Is there a gap in a qutrit chain with the moves 011 ↔ 022 and 112 ↔ 200?

Each site of an infinite chain has the states |0⟩, |1⟩, |2⟩, and H = Σhᵢ, where hᵢ acts on 3 consecutive sites as P₁ + P₂ + P₃, with orthogonal projectors on
P₁: 3|011⟩ − 2|022⟩
P₂: 3|112⟩ − |200⟩
P₃: |221⟩
Bound Δ, the infimum of the positive spectrum over all finite defects and domain walls between zero-energy states.

All bounds are rounded outwards (lower ones down, upper ones up).

Up to period 3, the repeating patterns on which no term acts are 0, 1, 2, 01, 02, 12, 001, 012 and 021.

Upper bounds. H maps a finite defect in such patterns only to other shapes and positions of it, and any positive level among these is at least Δ. A search of hundreds of defects for low levels gave these examples:
- …222 001 000… and …222 1121 000… form a closed class, which stays in place. On it 10H = [[1,−3], [−3,19]]. Here the lowest level is (10 − 3√10)/10 ≤ 0.05132.
- …000 1 1212…, …000 22 2121… and …000 200 1212… form a closed class, which stays in place. On it 130H = [[207,−60,−39], [−60,170,0], [−39,0,13]]. Here the lowest level is (130 − 11√130)/130 ≤ 0.03524.
- …000 111 1212…, …000 221 1212…, …000 11200 1212…, …000 22200 1212… and …000 20000 1212… form a closed class, which stays in place. On it 130H = [[207,−60,−39,0,0], [−60,287,0,−39,0], [−39,0,220,−60,−39], [0,−39,−60,53,0], [0,0,−39,0,13]]. Here the lowest level is at most 0.009026.

On 4 sites, h₁+h₂ splits the strings on which it acts into connected classes:
0011 0022 (and 8 more with this spectrum): [[9,−6], [−6,4]]/13, eigenvalues 0, 1
0111 0221: [[9,−6], [−6,17]]/13, characteristic polynomial 13x² − 26x + 9, eigenvalues (13 − 2√13)/13, (13 + 2√13)/13
0112 0200 0222: [[207,−39,−60], [−39,13,0], [−60,0,40]]/130, characteristic polynomial x(130x² − 260x + 49), eigenvalues 0, 0.211, 1.79
1221 (and 4 more with this spectrum): 1

On 5 sites, h₁+h₂+h₃ has these lowest classes:
00111 00221 (and 4 more with this spectrum): [[9,−6], [−6,17]]/13, characteristic polynomial 13x² − 26x + 9, eigenvalues (13 − 2√13)/13, (13 + 2√13)/13
00112 00200 00222 (and 4 more with this spectrum): [[207,−39,−60], [−39,13,0], [−60,0,40]]/130, characteristic polynomial x(130x² − 260x + 49), eigenvalues 0, 0.211, 1.79
01100 02112 02200: [[90,0,−60], [0,117,−39], [−60,−39,53]]/130, characteristic polynomial x(65x² − 130x + 63), eigenvalues 0, (65 − √130)/65, (65 + √130)/65
01112 01200 02212 (and 1 more with this spectrum): [[207,−39,−60], [−39,13,0], [−60,0,170]]/130, characteristic polynomial (x − 1)(130x² − 260x + 9), eigenvalues 0.0352, 1, 1.96
11112 11200 20000: [[9,−3,0], [−3,10,−3], [0,−3,1]]/10, eigenvalues 0, 7/10, 13/10
11211 11222 20011 20022: [[117,0,−39,0], [0,117,0,−39], [−39,0,103,−60], [0,−39,−60,53]]/130, characteristic polynomial x(x − 1)(10x² − 20x + 9), eigenvalues 0, (10 − √10)/10, 1, (10 + √10)/10
11221 20021 (and 1 more with this spectrum): [[19,−3], [−3,1]]/10, characteristic polynomial 10x² − 20x + 1, eigenvalues (10 − 3√10)/10, (10 + 3√10)/10

Lower bounds. Let εₘ be the least nonzero level of m consecutive terms with open ends. Terms more than 2 apart commute, so their products are ≥ 0, and ‖h‖ ≤ 1. Squaring the block and adding its translates, as Knabe did, then gives Δ ≥ (mεₘ − 2²)/(m − 2), which no length below makes positive. A semidefinite program also looks for a γ for which H² − γH splits into positive m-term pieces and positive distant products, so Δ ≥ γ.
m | largest matrix | εₘ ≥ | in the class of | unknowns in the program | γ | seconds
3 | 4 | 0.0352 | 01112 | 20 | fails (≈ −0.90) | 0.06
4 | 6 | 0.00865 | 011211 | 104 | fails (≈ −0.90) | 0.2
5 | 9 | 0.00446 | 1121100 | 466 | fails (≈ −0.15) | 0.7
6 | 12 | 0.00446 | 11121100 | 1913 | fails (≈ −0.13) | 4

So Δ ≤ 0.009026, and none of these lower bounds is positive.